Three lower bounds compared for a quadratic-plus-quartic potential in three dimensions

(a) A particle in three dimensions has H = −∇² + V with V = r⁴/20 + r² (ħ²/2m = 1). E₀ is its lowest energy. Bound E₀ by a solvable potential, by a factorization and by Temple's inequality.
(b) E₀ is its lowest energy with angular momentum ℓ = 1. The rest is as in (a).

Bounds are rounded outwards (lower ones down, upper ones up), and energy variances are rounded up. Gaps, percentages and ratios of misses come from the rounded numbers as printed.

(a) The ground state has no node, so work among radial states. Here ∇²ψ = ψ″ + 2ψ′/r, with weight r².

The harmonic potential V₀ = 169r²/144 has levels eₙ = (13/12)(4n + 3). Since
  V − V₀ + 49/320 = r⁴/20 − 25r²/144 + 49/320 = (1/20)(r² − 7/4)² + r²/720 ≥ 0
min–max gives E₀ ≥ 13/4 − 49/320 = 991/320.

For real W(r), integrating ‖ψ′ + Wψ‖² by parts gives H = A†A + U, with A = d/dr + W and U = V + div W − W², where div W = W′ + 2W/r (it is enough to treat ψ that vanish near r = 0). As A†A ≥ 0, E₀ ≥ inf U, and a number lies under U if the difference can be written with no negative term. With W = br² + ar, U = (1/20 − b²)r⁴ − 2abr³ + (1 − a²)r² + 4br + 3a, and inf U is largest near a = 1.05 and b = 0.0311. For W = r²/40 + 21r/20,
  div W = r/10 + 63/20 and W² = r⁴/1600 + 21r³/400 + 441r²/400
  U = 79r⁴/1600 − 21r³/400 − 41r²/400 + r/10 + 63/20
  U − 313/100 = (r − 4/3)²(79r²/1600 + 19r/240 + 1/1584) + (2/99)(r − 29/30)² ≥ 0
so E₀ ≥ 313/100 = 3.13.

Let E₁ be the next level in this sector. The harmonic potential V₀ = 36r²/25 has levels eₙ = (6/5)(4n + 3). Since
  V − V₀ + 1 = r⁴/20 − 11r²/25 + 1 = (1/20)(r² − 22/5)² + 4/125 ≥ 0
min–max gives E₁ ≥ 42/5 − 1 = 37/5. If E₁ ≥ ρ, then (H − E₀)(H − ρ) ≥ 0, so a state of mean energy η < ρ and variance σ² gives Temple's bounds η − σ²/(ρ − η) ≤ E₀ ≤ η.

For ψ = φ = e^(−9r²/16), (H − 27/8)ψ = (r⁴/20 − 17r²/64)φ. Averaging over the normalized φ², ⟨rⁿ⁺²⟩/⟨rⁿ⟩ = 4(n + 3)/9, so ⟨r²⟩ = 4/3, ⟨r⁴⟩ = 80/27, ⟨r⁶⟩ = 2240/243 and ⟨r⁸⟩ = 8960/243. Then
  (ψ, (H − 27/8)ψ) = ⟨r⁴/20 − 17r²/64⟩ = 4/27 − 17/48 = −89/432
  ‖(H − 27/8)ψ‖² = ⟨r⁸/400 − 17r⁶/640 + 289r⁴/4096⟩ = 112/1215 − 119/486 + 1445/6912 = 17537/311040
so η = 27/8 − 89/432 = 1369/432 and σ² = 17537/311040 − (89/432)² < 0.014. Thus E₀ ≥ 1369/432 − 0.014/(37/5 − 1369/432) > 3.1656.

So 3.1656 ≤ E₀ ≤ 3.1690, a gap of 0.11% of the zero-point energy. Numerically (uncertified) E₀ ≈ 3.16723. On the same scale the lower bounds 3.0968, 3.1300 and 3.1656 miss it by 2.2%, 1.2% and 0.051%, and the upper by 0.056%. Here Temple's inequality comes 0.03723/0.00163 ≈ 23 times closer than the factorization.

(b) Writing ψ = rYf(r), with Y a spherical harmonic, makes f a radial function in 5 dimensions, with ∇²f = f″ + 4f′/r and weight r⁴.

The harmonic potential V₀ = 81r²/64 has levels eₙ = (9/8)(4n + 5). Since
  V − V₀ + 16/45 = r⁴/20 − 17r²/64 + 16/45 = (1/20)(r² − 8/3)² + r²/960 ≥ 0
min–max gives E₀ ≥ 45/8 − 16/45 = 1897/360.

For real W(r), integrating ‖f′ + Wf‖² by parts gives H = A†A + U, with A = d/dr + W and U = V + div W − W², where div W = W′ + 4W/r (it is enough to treat f that vanish near r = 0). With W = br² + ar, U = (1/20 − b²)r⁴ − 2abr³ + (1 − a²)r² + 6br + 5a, and inf U is largest near a = 1.07 and b = 0.0362. For W = 11r²/300 + 16r/15,
  div W = 11r/50 + 16/3 and W² = 121r⁴/90000 + 88r³/1125 + 256r²/225
  U = 4379r⁴/90000 − 88r³/1125 − 31r²/225 + 11r/50 + 16/3
  U − 213/40 = r(r − 5/3)²(4379r/90000 + 2267/27000) + (1/144)(r − 1)² + 4r/6075 + 1/720 ≥ 0
so E₀ ≥ 213/40 = 5.325.

The harmonic potential V₀ = 25r²/16 has levels eₙ = (5/4)(4n + 5). Since
  V − V₀ + 13/8 = r⁴/20 − 9r²/16 + 13/8 = (1/20)(r² − 45/8)² + 11/256 ≥ 0
min–max gives E₁ ≥ 45/4 − 13/8 = 77/8.

For f = φ = e^(−7r²/12), (H − 35/6)f = (r⁴/20 − 13r²/36)φ. Averaging over the normalized φ², ⟨rⁿ⁺²⟩/⟨rⁿ⟩ = 3(n + 5)/7, so ⟨r²⟩ = 15/7, ⟨r⁴⟩ = 45/7, ⟨r⁶⟩ = 1215/49 and ⟨r⁸⟩ = 40095/343. Then
  (f, (H − 35/6)f) = ⟨r⁴/20 − 13r²/36⟩ = 9/28 − 65/84 = −19/42
  ‖(H − 35/6)f‖² = ⟨r⁸/400 − 13r⁶/360 + 169r⁴/1296⟩ = 8019/27440 − 351/392 + 845/1008 = 29033/123480
so η = 35/6 − 19/42 = 113/21 and σ² = 29033/123480 − (19/42)² < 0.0305. Thus E₀ ≥ 113/21 − 0.0305/(77/8 − 113/21) > 5.3737.

So 5.3737 ≤ E₀ ≤ 5.3810, a gap of 0.14% of the height above the bottom of the well. Numerically (uncertified) E₀ ≈ 5.37704. On the same scale the lower bounds 5.2694, 5.3250 and 5.3737 miss it by 2.0%, 0.97% and 0.062%, and the upper by 0.074%. Here Temple's inequality comes 0.05204/0.00334 ≈ 16 times closer than the factorization.